A bound from hypervirial identities for a quadratic-plus-sextic potential in five dimensions

(a) A particle in five dimensions has H = −∇² + V with V = 2r⁶ + 2r² (ħ²/2m = 1). E₀ is its lowest energy. Bound E₀ from below using only the relations between the moments of an eigenstate.
(b) As in (a), with V = 2r⁶ + 9r².

Bounds are rounded outwards (lower ones down, upper ones up). Gaps and percentages come from the rounded numbers as printed.

(a) The ground state has no node, so work among radial states. Here ∇²ψ = ψ″ + 4ψ′/r, with weight r⁴.

In an eigenstate the commutator of H with rⁿ⁺¹ d/dr averages to zero. Eliminating ψ′² by the equation of motion leaves E⟨rⁿ⟩ = ⟨rⁿV + rⁿ⁺¹V′/(2n + 2)⟩ − (n(n − 3)(n + 3)/(4(n + 1)))⟨rⁿ⁻²⟩. A combination of these reads E⟨w⟩ = ⟨wU⟩, and if its weight w(r) is positive then E ≥ inf U.

Here
  n = 2: E⟨r²⟩ = ⟨4r⁸ + 8r⁴/3 + 5/6⟩
The weight w = r² gives wU = 4r⁸ + 8r⁴/3 + 5/6, and
  r²(U − 10/3) = 4r⁸ + 8r⁴/3 − 10r²/3 + 5/6 = (r² − 1/2)²(4r⁴ + 4r² + 1/3) + (16/3)(r² − 3/8)² ≥ 0
so E₀ ≥ 10/3 > 3.333.

Add
  n = 4: E⟨r⁴⟩ = ⟨16r¹⁰/5 + 12r⁶/5 − 7r²/5⟩
  n = 6: E⟨r⁶⟩ = ⟨20r¹²/7 + 16r⁸/7 − 81r⁴/14⟩
The weight w = r⁶ − 3r⁴ + 5r²/2 = r²(r² − 3/2)² + r²/4 gives wU = 20r¹²/7 − 48r¹⁰/5 + 86r⁸/7 − 36r⁶/5 + 37r⁴/42 + 21r²/5 + 25/12, and
  r²(2r⁴ − 6r² + 5)(U − 37/6) = 40r¹²/7 − 96r¹⁰/5 + 172r⁸/7 − 401r⁶/15 + 814r⁴/21 − 673r²/30 + 25/6 = (r² − 5/12)²[(40/7)r⁴(r² − 379/300)² + (2731/1125)(r² − 25/8)² + 307r²/540 + 169/576] + 10657r⁴/18144 + 3967r²/38880 ≥ 0
so E₀ ≥ 37/6 > 6.166.

Upper bound. The mean energy of any trial state is at least E₀. The state ψ = e^(−ar²/2) has ⟨rⁿ⁺²⟩/⟨rⁿ⟩ = (n + 5)/(2a), and kinetic energy 5a/2. So ⟨H⟩ = 5a/2 + 315/(4a³) + 5/a, which has a minimum near a = 3.28, and a = 7/2 gives E₀ ≤ 35/4 + 90/49 + 10/7 = 2355/196 < 12.016.

A more flexible state does better. Take ψ = (1 + 3r²/2)φ with φ = e^(−9r²/4), so that ψ′/φ = −27r³/4 − 3r/2. Averaging over the normalized φ², ⟨rⁿ⁺²⟩/⟨rⁿ⟩ = (n + 5)/9, so ⟨r²⟩ = 5/9, ⟨r⁴⟩ = 35/81, ⟨r⁶⟩ = 35/81, ⟨r⁸⟩ = 385/729 and ⟨r¹⁰⟩ = 5005/6561. Then
  norm = ⟨9r⁴/4 + 3r² + 1⟩ = 35/36 + 5/3 + 1 = 131/36
  kinetic = ⟨729r⁶/16 + 81r⁴/4 + 9r²/4⟩ = 315/16 + 35/4 + 5/4 = 475/16
  potential = ⟨9r¹⁰/2 + 6r⁸ + 13r⁶/2 + 6r⁴ + 2r²⟩ = 5005/1458 + 770/243 + 455/162 + 70/27 + 10/9 = 9560/729
and E₀ ≤ (475/16 + 9560/729)/(131/36) < 11.763.

So 6.166 ≤ E₀ ≤ 11.763, a gap of 48% of the zero-point energy. Numerically (uncertified) E₀ ≈ 11.7167. On the same scale the lower bounds 3.333 and 6.166 miss it by 72% and 47%, and the upper bounds 12.016 and 11.763 by 2.6% and 0.40%.

(b) Here
  n = 2: E⟨r²⟩ = ⟨4r⁸ + 12r⁴ + 5/6⟩
The weight w = r² gives wU = 4r⁸ + 12r⁴ + 5/6, and
  r²(U − 25/4) = 4r⁸ + 12r⁴ − 25r²/4 + 5/6 = (375/32)(r² − 4/15)² + 4r⁸ + 9r⁴/32 ≥ 0
so E₀ ≥ 25/4 = 6.25.

Add
  n = 4: E⟨r⁴⟩ = ⟨16r¹⁰/5 + 54r⁶/5 − 7r²/5⟩
  n = 6: E⟨r⁶⟩ = ⟨20r¹²/7 + 72r⁸/7 − 81r⁴/14⟩
The weight w = r⁶ − 2r⁴ + 4r²/3 = r²(r² − 1)² + r²/3 gives wU = 20r¹²/7 − 32r¹⁰/5 + 328r⁸/21 − 108r⁶/5 + 143r⁴/14 + 14r²/5 + 10/9, and
  r²(3r⁴ − 6r² + 4)(U − 9) = 60r¹²/7 − 96r¹⁰/5 + 328r⁸/7 − 459r⁶/5 + 1185r⁴/14 − 138r²/5 + 10/3 = (60/7)r⁸(r² − 28/25)² + (r² − 1)²[(24649/750)(r² − 50/157)² + 17009r⁴/5250] + 3527r⁶/2625 + 5841r⁴/1750 ≥ 0
so E₀ ≥ 9.

Upper bound. The state ψ = e^(−ar²/2) has ⟨rⁿ⁺²⟩/⟨rⁿ⟩ = (n + 5)/(2a), and kinetic energy 5a/2. So ⟨H⟩ = 5a/2 + 315/(4a³) + 45/(2a), which has a minimum near a = 3.90, and a = 4 gives E₀ ≤ 10 + 315/256 + 45/8 = 4315/256 < 16.86.

So 9.00 ≤ E₀ ≤ 16.86, a gap of 47% of the zero-point energy. Numerically (uncertified) E₀ ≈ 16.763. On the same scale the lower bounds 6.25 and 9.00 miss it by 63% and 46%, and the upper by 0.58%.